Lowest level of a polyomino of 14 squares with repulsive, free and hard walls

· A · · ·
B C D E ·
F G H I ·
J K L M N

In the union of these 14 unit squares, a particle has the energy ∫|∇ψ|² + ∮αψ², so that ∂ψ/∂n + αψ = 0 on the boundary. Here α = ∞ (hard, ψ = 0) along the bottom of JKLMN and the top of B; α = 0 (free, or Neumann) along the right of A and the right of EI; and α = 5 on every other wall. Bound the lowest eigenvalue λ, in the continuum. How does λ respond to a change of one wall?

Bounds are rounded outwards (lower ones down, upper ones up). Gaps come from the printed bounds.

Along a straight run of squares, the energy per unit probability is at least the lowest level of an interval with the same length and end coefficients.

direction | runs | length | α at the ends | level ≥
along x | A | 1 | 0, 5 | 1.726
along x | BCDE, FGHI | 4 | 0, 5 | 0.139
along x | JKLMN | 5 | 5, 5 | 0.338
along y | ACGK | 4 | 5, ∞ | 0.559
along y | BFJ | 3 | ∞, ∞ | 1.096
along y | DHL, EIM | 3 | 5, ∞ | 0.965
along y | N | 1 | 5, ∞ | 7.041

No square's two runs are cheaper than C's, so slicing gives λ ≥ 0.698.

From above, try a piecewise bilinear ψ with these corner values:

 ·  0  1  ·  ·  ·
 0  0  6  4  4  ·
 2 12 19 20 20  ·
 2 11 17 17  7 −1
 0  0  0  0  0  0

Summed over A to N, ∫|∇ψ|² = (136 + 544 + 1192 + 1272 + 1536 + 544 + 268 + 40 + 634 + 456 + 1266 + 1734 + 1114 + 214)/6 = 1825 and ∫ψ² = (172 + 688 + 3676 + 6036 + 5952 + 1912 + 7966 + 12010 + 9508 + 588 + 2388 + 3468 + 1828 + 172)/36 = 4697/3. The integral of ψ² is 63 where α = 5. So λ ≤ 6420/4697 ≤ 1.367.

Hersch's method gives each shared edge its own number p, and adds p∫ψ² over that edge to the energy on one side and −p∫ψ² on the other, which changes nothing in total. Each square then separates into intervals with these Robin coefficients at their ends (α at walls), and λ is at least the lowest square's level. The table gives each interval's two coefficients and its ground state, with rounded constants and coordinates measured within the square, and adds up the exact levels, each rounded down.

square | x ends: ground state | y ends: ground state | level ≥
A | (5, 0): cos(1.31(1−x)) | (−1.05, 5): sinh(0.757(1−y) + 0.15) | 1.726 − 0.573 = 1.153
B | (5, −1.13): sinh(0.894x + 0.18) | (−0.25, ∞): sin(1.39(1−y)) | −0.800 + 1.941 = 1.141
C | (1.13, 0.01): cos(0.906x − 0.89) | (−0.32, 1.05): sin(0.562(1−y) + 0.49) | 0.820 + 0.315 = 1.135
D | (−0.01, −0.05): cosh(0.246x − 0.041) | (−0.29, 5): sin(1.10(1−y) + 0.22) | −0.061 + 1.201 = 1.140
E | (0.05, 0): cos(0.222(1−x)) | (−0.35, 5): sin(1.04(1−y) + 0.21) | 0.049 + 1.084 = 1.133
F | (5, −0.71): sin(0.549x + 0.11) | (0.69, 0.25): cos(0.914y − 0.65) | 0.300 + 0.835 = 1.135
G | (0.71, −0.26): cos(0.480x − 0.98) | (0.69, 0.32): cos(0.952y − 0.63) | 0.230 + 0.905 = 1.135
H | (0.26, 0.03): cos(0.521x − 0.46) | (0.67, 0.29): cos(0.928y − 0.63) | 0.271 + 0.861 = 1.132
I | (−0.03, 0): cosh(0.174(1−x)) | (1.05, 0.35): cos(1.08y − 0.77) | −0.031 + 1.172 = 1.141
J | (5, −0.72): sin(0.526x + 0.10) | (∞, −0.69): sin(0.935y) | 0.277 + 0.874 = 1.151
K | (0.72, −0.24): cos(0.514x − 0.95) | (∞, −0.69): sin(0.935y) | 0.264 + 0.874 = 1.138
L | (0.24, −0.01): cos(0.460x − 0.48) | (∞, −0.67): sin(0.963y) | 0.211 + 0.927 = 1.138
M | (0.01, 2.44): sin(1.14(1−x) + 0.44) | (∞, −1.05): sinh(0.389y) | 1.303 − 0.152 = 1.151
N | (−2.44, 5): sinh(2.43(1−x) + 0.53) | (∞, 5): sin(2.65y) | −5.890 + 7.041 = 1.151

Hence λ ≥ 1.132, set by H. Subdividing tightens this. Each row below uses the optimal p on its grid for the lower bound, and Rayleigh–Ritz with piecewise biquadratic functions for the upper one. Graded parts grow as 1:3:5:… from both ends.

parts per side | numbers p | functions | lower | upper | gap/upper | time
1 | 19 | 61 | 1.138 | 1.202 | 5.3% | 5 ms
2 equal | 94 | 235 | 1.154 | 1.190 | 3.0% | 20 ms
4 graded | 412 | 919 | 1.170 | 1.182 | 1.0% | 30 ms
8 graded | 1720 | 3631 | 1.1760 | 1.1799 | 0.33% | 0.1 s
16 graded | 7024 | 14431 | 1.1781 | 1.1795 | 0.12% | 0.7 s

With a single wall changed, the same two methods give these enclosures of λ, for seven of the ten walls.

wall | α | lower | upper
top of B | ∞ → 0 | 1.123 | 1.125
right of EI | 0 → ∞ | 1.465 | 1.469
right of A | 0 → ∞ | 1.208 | 1.213
bottom of JKLMN | ∞ → 0 | 0.5642 | 0.5653
right of N | 5 → 0 | 1.176 | 1.179
left of A | 5 → 0 | 1.161 | 1.166
top of DE | 5 → 0 | 0.5654 | 0.5668